Torsional levels of O-methyl thioformate

Let φ be the S–C–O–C dihedral angle of O-methyl thioformate (SMILES COC=S). In cm⁻¹, on 2π-periodic functions,

H = −(d/dφ)F(d/dφ) + V, F = 2.53 + 0.97 cos φ + 0.52 cos 2φ + 0.15 cos 3φ,
V = 3103 − 718 cos φ − 2081 cos 2φ − 304 cos 3φ.

V was fitted to MP2/def2-TZVPP energies along a relaxed scan (rms error 20 cm⁻¹), and F to the inverse reduced moment of inertia; the rounded numbers define H. Let E₀ < E₁ < … be the levels whose states are even in φ. Bound the ground level E₀ and the spacings above it, and find what they prove about the shape of O-methyl thioformate. All claims are about this model, not about experiment.

Bounds, including derived ones, the tabulated min U and any figure marked "at least", are rounded outwards (lower ones down, upper ones up). Percentages come from the printed numbers.

Between 0° and 180°, V peaks at 89° (5186.2). The well at 0° has V = 0.00 and V″ = 11778, so its harmonic quantum is √(2·4.1700·11778) = 313.41 and its harmonic ground level 156.71. The well at 180° has V = 2044.00 and V″ = 4870.0, so its harmonic quantum is √(2·1.9300·4870.0) = 137.11 and its harmonic ground level 2112.56.

For any S(φ), Barta's inequality with exp S gives E₀ ≥ min U, where U = V − (FS′)′ − FS′². A cosine series S makes U a polynomial in cos φ, whose minimum is checked by Sturm's theorem.

S = 36.8 cos φ gives U ≈ 1565.938 − 912.083 cos φ − 689.813 cos 2φ − 48.461 cos 3φ + 187.091 cos 4φ + 50.784 cos 5φ, with the minima 152.880 at 7° and 1958 at 155°.

S = 47.33 cos φ − 2.62 cos 2φ gives a U with the minima 153.461 at 7° and 154.865 at 120°.

S = 48.08763 cos φ − 1.98638 cos 2φ − 0.362356 cos 3φ gives a U with the minima 153.79338 at 0°, 153.79336 at 11° and 153.79396 at 110°.

cosines in S | best min U found | distance to the upper bound 153.799654, relative to the zero-point energy 154 | time
1 | 152.88 | 0.60% | 90 ms
2 | 153.46 | 0.22% | 100 ms
3 | 153.7933 | 0.0041% | 200 ms
4 | 153.799609 | 2.9×10⁻⁵% | 300 ms

Excited levels need another argument. Keep cos mφ for m ≤ M. Within the omitted waves H ≥ 1.92m², and only the first 3 of them couple back, so a finite matrix bounds every level from below. That floor passes E₄ only from m ≈ √(2112/1.92) = 33.2. The upper ends are Ritz values, and the results after this table use M = 40.

M | E₀ | E₄ | time
8 | [−470, 205] | [285, 3077] | 7 ms
16 | [68, 155] | [767, 2322] | 10 ms
24 | [153.79951, 153.79969] | [1337, 2113] | 20 ms
32 | [153.799653, 153.799654] | [1904, 2113] | 30 ms
40 | [153.799653, 153.799654] | [2112.429484, 2112.429485] | 30 ms

In this table Barta's bound with 4 cosines is passed at M = 32. The lowest harmonic level, 156.71, is too high by at least 2.9.

With E₁ in [758.5619, 758.5620], the spacing E₁ − E₀ is 604.76 to 604.77. The same truncation works in the other sector, where the bounds are subtracted before rounding. Among sin mφ, the lowest level is 306.09 to 306.10 above E₀. E₀ is about 5032.4 below the lowest peak, at 89°.

Which levels belong to the well at 180°? A Ritz vector's residual, over the certified distance to the neighbouring levels, bounds the error in any probability (Davis–Kahan), here by 4×10⁻⁶. The weights from 89° to 180°, with its symmetric images, are:

level | energy | weight
E₀ | [153.799653, 153.799654] | ≤ 0.001
E₁ | [758.5619, 758.5620] | ≤ 0.001
E₂ | [1333.5163, 1333.5164] | ≤ 0.001
E₃ | [1878.3929, 1878.3930] | ≤ 0.001
E₄ | [2112.429484, 2112.429485] | ≥ 0.999

So E₄ is the first of these levels to lie mostly in that range, and it is below the well's rim, 5186.2. That conformer of O-methyl thioformate is 1958.6 to 1958.7 cm⁻¹ above the ground level. Against the well at 0°, the minima alone would say 2044.00, and the harmonic levels 1955.85.

Gaps and ratios use the printed bounds unless stated. Intermediate decimals and uncertified values are each rounded from full precision, but the harmonic levels and the differences between wells use the printed ones.